Hydrogen in a spherical cavity: Temple and Lehmann bounds

In atomic units, H = −½∇² − 1/r acts in the 3D continuum region r < 0.5, with ψ = 0 at r = 0.5. Enclose E, the second level with ℓ = 0. Levels are counted within that sector.

Bounds, including intermediate ones, are rounded outwards (lower ones down, upper ones up). Gaps and percentages come from the printed numbers.

If E < ρ ≤ E₃, the third level, then (H − E)(H − ρ) ≥ 0. That gives Temple's E ≥ ⟨H⟩ − variance/(ρ − ⟨H⟩) whenever ⟨H⟩ < ρ. Removing the wall at r = 0.5 lowers every level, to the Coulomb level n = 3, so E₃ ≥ −1²/(2·3²) ≥ −0.05556. A share 0.053 of the kinetic energy holds −1/r above its level n = 1, −0.5/0.053. The other 0.947 sees the empty cavity, whose third level exceeds 177.6, so E₃ ≥ 0.947·177.6 − 0.5/0.053 ≥ 158.7. The tangent 1/r ≤ (3/32)/r² + 8/3 turns the empty cavity's Bessel order 1/2 into 1/4. That function's third positive zero exceeds 9.042, so E₃ ≥ 9.042²/0.5 − 8/3 ≥ 160.8. Rounding down, take ρ = 160.

Put r = ½x and write the radial function as f(x). On 0 < x < 1,
  Hf = [−2x f″ − 4f′ − 2f]/x.
The measure is x² dx, and f needs f(1) = 0. The first four basis functions are
  f₁ = 1 − x,  Hf₁ = 2/x + 2
  f₂ = x − x²,  Hf₂ = −4/x + 10 + 2x
  f₃ = x² − x³,  Hf₃ = −12 + 22x + 2x²
  f₄ = x³ − x⁴,  Hf₄ = −24x + 38x² + 2x³
i, j | ⟨fᵢ, fⱼ⟩ | ⟨fᵢ, Hfⱼ⟩ | ⟨Hfᵢ, Hfⱼ⟩
1, 1 | 1/30 | 1/2 | 28/3
1, 2 | 1/60 | 4/15 | 7
2, 2 | 1/105 | 7/30 | 74/5
1, 3 | 1/105 | 1/6 | 112/15
2, 3 | 1/168 | 19/105 | 227/15
3, 3 | 1/252 | 67/420 | 1936/105
1, 4 | 1/168 | 4/35 | 23/3
2, 4 | 1/252 | 59/420 | 538/35
3, 4 | 1/360 | 17/126 | 4237/210
4, 4 | 1/495 | 17/140 | 7313/315

The 2×2 secular equation ε² − 92ε + 1148 = 0 has roots 14.888 and 77.113 (rounded up), so E ≤ 77.113. Lehmann's vector, which maximizes the Temple bound, is near
  f = f₁ − 2f₂ = 1 − 3x + 2x²,
  Hf = 10/x − 18 − 4x,
with ⟨H⟩ = 77 ≈ 77.00 and variance 2583. Subtracting 2583/83 ≈ 31.12 gives E ≥ 45.8.
The 3×3 secular equation ε³ − 287ε² + 19040ε − 221592 = 0 has roots 14.749, 76.919 and 195.34 (rounded up), so E ≤ 76.919. Lehmann's vector is near
  f = 4f₁ − 9f₂ + 2f₃ = 4 − 13x + 11x² − 2x³,
  Hf = 44/x − 106 + 26x + 4x²,
with ⟨H⟩ = 2829/37 ≈ 76.46 and variance 2541. Subtracting 2541/83.54 ≈ 30.42 gives E ≥ 46.0.
The 4×4 secular equation ε⁴ − 672.000ε³ + 128160ε² − 7.27066e6 ε + 8.14609e7 ≈ 0 has roots 14.749, 72.713, 195.02 and 389.53 (rounded up), so E ≤ 72.713. Lehmann's vector is near
  f = 9f₁ + 7f₂ − 78f₃ + 54f₄ = 9 − 2x − 85x² + 132x³ − 54x⁴,
  Hf = −10/x + 1024 − 2998x + 1896x² + 108x³,
with ⟨H⟩ = 68464/941 ≈ 72.7566 and variance 30.80. Subtracting 30.80/87.24 ≈ 0.3530 gives E ≥ 72.403.

More polynomials close the gap, which is given relative to Δ = E₃ − E ≈ 97.9:
functions | Ritz upper | Temple with Ritz's vector | Lehmann lower | gap/Δ | seconds
2 | 78 | 45 | 45 | 0.34 | 0.002
3 | 77 | 46 | 46 | 0.32 | 0.004
4 | 72.72 | 71.89 | 72.44 | 0.0029 | 0.003
5 | 72.71 | 71.97 | 72.45 | 0.0027 | 0.005
7 | 72.6722 | 72.6685 | 72.6709 | 1.3e-5 | 0.008
9 | 72.6720393 | 72.6720342 | 72.6720377 | 1.6e-8 | 0.01

The lower bound that each floor gives, with four functions (the last is min Hψ/ψ for a polynomial with two nodes):
floor | ρ | Lehmann
free atom | −0.05556 | no bound
shared kinetic energy | 158.7 | 72.435
inverse-square tangent | 160.8 | 72.443
local energy | 170.5 | 72.479
At ρ = 160, raising the lower bound from 72.44 to 72.6720377 closes 83% of the 4-function gap.

Local-energy bounds on the same level as the outer wall moves:
outer wall's r | lower | upper
0.35 | 152.181 | 152.182
0.45 | 90.500 | 90.501
0.5 | 72.672 | 72.673
0.65 | 41.873 | 41.874